Boundary terms in a cluster bound for the Hubbard model with correlated hopping on the square lattice with flux π at n = 2/3

Spin-½ electrons move on an infinite two-dimensional lattice with sites A and B in each cell. Each cell's bonds, with the far end's cell offset in brackets, are of three types:
  α: A–B, B–A(1,0), with t = 1, κ = 0.2
  β: A–A(0,1), with t = 1, κ = 0.2
  γ: B–B(0,1), with t = −1, κ = −0.2
Each site has four bonds.

  H = Σ_bonds [−t T_ij + κ(X_ij + X_ji)] + Σ_sites U d_i,

with T_ij = Σ_σ (c†_iσ c_jσ + h.c.), n_i = n_i↑ + n_i↓, d_i = n_i↑ n_i↓ and X_ij = Σ_σ (c†_iσ c_jσ + h.c.) n_i,−σ. Here U = 8. There are n = 2/3 electrons per site, or 4/3 per cell, and e is the ground-state energy per site.

Take the cluster A00 B00 A01 B01 B02 A11, with sites numbered 1 to 6 in that order. Sites are named by position, so B10 is site B of cell (1,0). Which equalities between the means of equivalent operators raise its lower bound on e most, once the weights of H's own terms are optimized?

Bounds are rounded outwards (lower ones down, upper ones up). Gaps and percentages come from the printed numbers.

Averaging a ground state over the lattice's symmetries keeps its energy and gives equivalent terms equal means. So if a cluster operator h has the same total coefficient, for each type of term, as one cell of H − μ Σ n_i, then 2e − (4/3)μ = ⟨h⟩, which is at least the lowest level λ of h over all sectors of particle number and Sᶻ. Each bound has its own best μ, and a cluster's means refer to a mixture of the lowest states of h with the right density. The cluster has the bonds α 12 34 46, β 13, γ 24 45. Equal weights give
  h = −(2/3)(T_12 + T_34 + T_46) − T_13 + 0.5(T_24 + T_45) + (8/3)(d_1 + d_2 + d_3 + d_4 + d_5 + d_6) + (2/15)(X_12 + X_21 + X_34 + X_43 + X_46 + X_64) + 0.2(X_13 + X_31) − 0.1(X_24 + X_42 + X_45 + X_54) − μ[(1/3)(n_1 + n_2 + n_3 + n_4 + n_5 + n_6)],
and e ≥ −1.4304 at μ ≈ 0.00. The largest sector has 400 states. Some of the means that should agree are (uncertified)
  d_1 0.069, d_3 0.042, d_6 0.009;
  d_2 0.020, d_4 0.049, d_5 0.005;
  T_12 1.090, T_34 0.572, T_46 1.061;
  X_12 0.390, X_34 0.146, X_64 0.139;
  X_21 0.211, X_43 0.136, X_46 0.317;
  X_13 0.423, X_31 0.330;
  T_24 −0.449, T_45 −1.007;
  X_24 −0.081, X_42 −0.101, X_45 −0.309, X_54 −0.100;
  n_1 0.763, n_3 0.731, n_6 0.575;
  n_2 0.705, n_4 0.681, n_5 0.545.
The optimized weights, at μ = 0.44, round to
  h = −0.42 T_12 − 1.07 T_34 − 0.51 T_46 − T_13 + 0.61 T_24 + 0.39 T_45 + 0.05 X_12 + 0.06 X_34 + 0.29 X_64 − 0.7 X_21 + 0.57 X_43 + 0.53 X_46 + 0.4 X_13 + 0.45 X_24 − 0.31 X_42 − 0.37 X_45 − 0.17 X_54 + 2.55 d_1 + 5.46 d_3 − 0.01 d_6 + 6.04 d_2 + 1.97 d_4 − 0.01 d_5 − 0.09 n_1 − 0.27 n_3 − 0.08 n_6 + 0.21 n_2 − 0.61 n_4 − 0.04 n_5.
With 0, 1, 2, … electrons the lowest levels are about 0.00, −1.93, −2.86, −3.157, −3.163, −3.157, −3.148, −3.07, −2.73, −0.64, 2.22, 7.60, 14.24. The proved minimum gives e ≥ [−3.1626 + 0.44 × 4/3]/2 ≥ −1.2880. A separate certificate, not shown, has less rounded coefficients, and its own minimum over all particle numbers gives −1.2861.

Upper bounds come from trial states. Uncorrelated sites, filled at random so as to minimize just the on-site terms, have energy 0. A Hartree–Fock state in a tripled cell (local spins up to 0.43, a net spin of 0.17 per site, densities that differ by up to 0.34 on equivalent sites) gives e ≤ −0.7906. Separate strips holding 7/8 of the bonds, in matrix-product states of bond dimension 120, give e ≤ −0.8630. A gap is the distance from a lower bound to −0.8630, relative to the energy 0.8630 gained over the uncorrelated sites.

If operators F and G are equivalent in the lattice, a multiple of F − G may be added to h, and the best one forces ⟨F⟩ = ⟨G⟩. We write S_i for the spin at i, S_ij = ½ c†_i σ c_j + h.c. (σ being the Pauli matrices) and R_kij = c†_k↑ c†_k↓ (c_i↓ c_j↑ + c_j↓ c_i↑) + h.c. For the five types of operator whose means disagree most, among simple ones on up to three orbitals, imposing just the most violated relation gives
  T_23 − T_26, with mean 0.597: e ≥ −1.2826;
  n_2 T_14 − n_4 T_26, with mean 0.453: e ≥ −1.2808;
  n_5 T_23 − n_5 T_26, with mean 0.422: e ≥ −1.2834;
  n_6 T_23 − n_3 T_26, with mean 0.415: e ≥ −1.2839;
  n_6 T_14 − n_1 T_26, with mean 0.400: e ≥ −1.2860.
Each step below makes such trials and keeps the best, reoptimizing all coefficients. An arrow is a translation, and ~ another symmetry.
step | F | G | their sites | ⟨F⟩, ⟨G⟩ before | both after | lower bound | its rise as a share of the starting gap
1 | n_2 T_14 | n_4 T_26 | B00 A00 B01 ~ B01 B00 A11 | 0.151, −0.302 | 0.119 | −1.2808 | 1.3%
2 | n_1 T_26 | n_6 T_14 | A00 B00 A11 ~ A11 A00 B01 | −0.034, −0.214 | −0.112 | −1.2706 | 2.4%
3 | n_4 T_23 | n_4 T_35 | B01 B00 A01 ~ B01 A01 B02 | 0.101, −0.050 | 0.101 | −1.2662 | 1.0%
4 | R_124 | R_645 | A00 B00 B01 ~ A11 B01 B02 | −0.001, −0.107 | −0.019 | −1.2612 | 1.2%
5 | n_2 n_3 n_5 | n_2 n_5 n_6 | B00 A01 B02 ~ B00 B02 A11 | 0.230, 0.164 | 0.214 | −1.2573 | 0.9%
6 | n_5 T_46 | n_4 T_12 | B02 B01 A11 ~ B01 A00 B00 | 0.564, 0.498 | 0.510 | −1.2548 | 0.6%
7 | S_6·S_14 | S_1·S_26 | A11 A00 B01 ~ A00 B00 A11 | −0.077, −0.140 | −0.088 | −1.2527 | 0.5%
8 | X_36 | X_63 | A01 A11 ~ A11 A01 | 0.188, 0.117 | 0.166 | −1.2508 | 0.4%
9 | S_4·S_56 | S_2·S_14 | B01 B02 A11 ~ B00 A00 B01 | 0.198, 0.157 | 0.164 | −1.2493 | 0.4%
10 | S_6·S_25 | S_3·S_25 | A11 B00 B02 ~ A01 B00 B02 | 0.034, −0.007 | 0.009 | −1.2481 | 0.3%
11 | S_2·S_16 | S_4·S_16 | B00 A00 A11 ~ B01 A00 A11 | 0.025, −0.013 | −0.001 | −1.2469 | 0.3%
12 | S_5·S_36 | S_2·S_36 | B02 A01 A11 ~ B00 A01 A11 | 0.039, 0.0002 | 0.013 | −1.2459 | 0.2%
13 | X_41 | X_56 | B01 A00 ~ B02 A11 | −0.002, −0.054 | −0.005 | −1.2447 | 0.3%
14 | n_4 S_3·S_5 | n_2 S_1·S_4 | B01 A01 B02 → B00 A00 B01 | 0.024, −0.008 | −0.004 | −1.2437 | 0.2%
15 | S_6·S_35 | S_3·S_26 | A11 A01 B02 ~ A01 B00 A11 | 0.012, −0.023 | −0.003 | −1.2432 | 0.1%

At step 3 the largest mismatch, 0.208 between T_56 and T_35, would have gained 0.0016, against 0.0044 for the one kept.

Optimizing the weights of H's terms imposes 19 relations and gives −1.2861. Whole families, with P_ij = c†_i↑ c†_i↓ c_j↓ c_j↑ + h.c. and Y_ij = Σ_σ (c†_iσ c_jσ + h.c.)(n_i,−σ − n_j,−σ)², add to that:
family | more relations | lower bound | share of that gap closed
+ S_k·S_ij | 28 | −1.2489 | 8.8%
+ n_k T_ij | 28 | −1.2579 | 6.7%
+ X_ij | 11 | −1.2609 | 6.0%
+ n_k S_i·S_j | 28 | −1.2672 | 4.5%
+ R_kij | 28 | −1.2682 | 4.2%
+ Y_ij | 7 | −1.2738 | 2.9%
+ d_k T_ij | 28 | −1.2771 | 2.1%
+ S_i·S_j | 7 | −1.2798 | 1.5%
+ T_ij | 4 | −1.2799 | 1.5%
+ n_k n_i n_j | 8 | −1.2802 | 1.4%
+ d_k S_i·S_j | 28 | −1.2802 | 1.4%
+ n_i n_j | 7 | −1.2807 | 1.3%
+ n_i d_j | 19 | −1.2808 | 1.3%
+ P_ij | 7 | −1.2847 | 0.3%
+ the families on up to two orbitals together | 69 | −1.2488 | 8.8%
The first eight families' largest mismatches at the optimized weights are S_6·S_24 0.185 against S_1·S_24 −0.004; n_2 T_14 0.151 against n_4 T_26 −0.302; X_41 0.015 against X_26 −0.132; n_2 S_5·S_6 0.013 against n_2 S_3·S_5 −0.102; R_124 −0.003 against R_624 −0.093; Y_23 0.028 against Y_26 −0.240; d_4 T_56 0.016 against d_4 T_26 −0.002; S_5·S_6 0.044 against S_3·S_5 −0.159.
The family d_i d_j, with seven relations, gains next to nothing alone and has no row.

Result: −1.2432 ≤ e ≤ −0.8630, a gap of 44%. The lower bound comes from step 15, by a separate certificate that is not shown. The best mean-field energy found, −0.7906, is too high by 0.0724 to 0.4526.